Bazley's bounds for two particles in a three-dimensional trap, with softened dipolar repulsion

Two particles in ℝ³ have H = ½(p₁² + p₂² + r₁² + r₂²) + V in oscillator units, with V = 20/(1 + r³) at distance r. E is the lowest level with relative angular momentum 3 (as for polarized fermions) and an unexcited centre of mass.

Bounds are rounded outwards (lower ones down, upper ones up). Gaps come from the printed numbers.

Write the state as f(r) times the free r³ exp(−r²/4). On f, H = 6 + K + V, and means ⟨…⟩ have the weight r⁸ exp(−r²/2). Here Krᵏ = k rᵏ − k(k + 7) rᵏ⁻², so Kr² = −18 + 2r² and Kr⁴ = −44r² + 4r⁴. ⟨Krᵏ⟩ = 0 and ⟨r⟩ = μ = (128/35)√(2/π) ≈ 2.917978 give ⟨r²⟩ = 9, ⟨r³⟩ = 10μ, ⟨r⁴⟩ = 99, ⟨r⁵⟩ = 120μ, ⟨r⁶⟩ = 1287, ⟨r⁷⟩ = 1680μ, ⟨r⁸⟩ = 19305, ⟨r⁹⟩ = 26880μ and ⟨r¹¹⟩ = 483840μ.

K has eigenfunctions f₀ = 1, f₁ = 1 − (1/9)r² and f₂ = 1 − (2/9)r² + (1/99)r⁴, at 0, 2 and 4, and ⟨f₁²⟩ = ⟨1 − (2/9)r² + (1/81)r⁴⟩ = 1 − 2 + 11/9 = 2/9 and ⟨f₂²⟩ = ⟨1 − (4/9)r² + (62/891)r⁴ − (4/891)r⁶ + (1/9801)r⁸⟩ = 1 − 4 + 62/9 − 52/9 + 65/33 = 8/99. If P projects on the first n, Schwarz's inequality gives Bazley's V ≥ P(PV⁻¹P)⁻¹P. K plus this smaller operator is an n × n matrix with all other levels untouched, so its levels are lower bounds. V⁻¹ = (1 + r³)/20 needs
⟨f₀|1 + r³|f₀⟩ = ⟨1 + r³⟩ = 1 + 10μ
⟨f₀|1 + r³|f₁⟩ = ⟨1 − (1/9)r² + r³ − (1/9)r⁵⟩ = 1 − 1 + 10μ − (40/3)μ = −(10/3)μ
⟨f₁|1 + r³|f₁⟩ = ⟨1 − (2/9)r² + r³ + (1/81)r⁴ − (2/9)r⁵ + (1/81)r⁷⟩ = 2/9 + (110/27)μ
⟨f₀|1 + r³|f₂⟩ = ⟨1 − (2/9)r² + r³ + (1/99)r⁴ − (2/9)r⁵ + (1/99)r⁷⟩ = (10/33)μ
⟨f₁|1 + r³|f₂⟩ = ⟨1 − (1/3)r² + r³ + (31/891)r⁴ − (1/3)r⁵ − (1/891)r⁶ + (31/891)r⁷ − (1/891)r⁹⟩ = −(170/99)μ
⟨f₂|1 + r³|f₂⟩ = ⟨1 − (4/9)r² + r³ + (62/891)r⁴ − (4/9)r⁵ − (4/891)r⁶ + (62/891)r⁷ + (1/9801)r⁸ − (4/891)r⁹ + (1/9801)r¹¹⟩ = 8/99 + (7390/3267)μ.
Normalized, V⁻¹ ≈ [[1.509, −1.032, 0.1555], [−1.032, 2.725, −1.870], [0.1555, −1.870, 4.134]], which is inverted before rounding.
n = 1 gives the level 20/(1 + 10μ) ≈ 0.663 < 2, so E − 6 ≥ 0.662.
For n = 2, inverting and adding K gives [[0.89415, 0.33854], [0.33854, 2.49517]], with lowest eigenvalue 1.69466 − √(0.80051² + 0.33854²) ≈ 0.826 < 4, so E − 6 ≥ 0.825.
For n = 3, inverting and adding K gives [[0.989, 0.506, 0.192], [0.506, 2.791, 0.339], [0.192, 0.339, 4.388]], with lowest eigenvalue 0.854 < 6, so E − 6 ≥ 0.853.

Rayleigh–Ritz in the same functions gives upper bounds. Here are the bounds on E − 6, with gaps relative to V's shift of this level, about 0.862.
n | lower | upper | gap
1 | 0.662 | 1.083 | 49%
2 | 0.825 | 0.874 | 5.7%
4 | 0.8599 | 0.8629 | 0.35%
8 | 0.862453 | 0.862487 | 0.0039%
16 | 0.8624841 | 0.8624855 | 0.00016%
32 | 0.862485196 | 0.862485240 | 5.1×10⁻⁶%
Inner projections and Rayleigh–Ritz on 12 powers of r, odd ones included (80 ms), give 0.862485219 ≤ E − 6 ≤ 0.862485241. Altogether 6.862485219 ≤ E ≤ 6.862485240.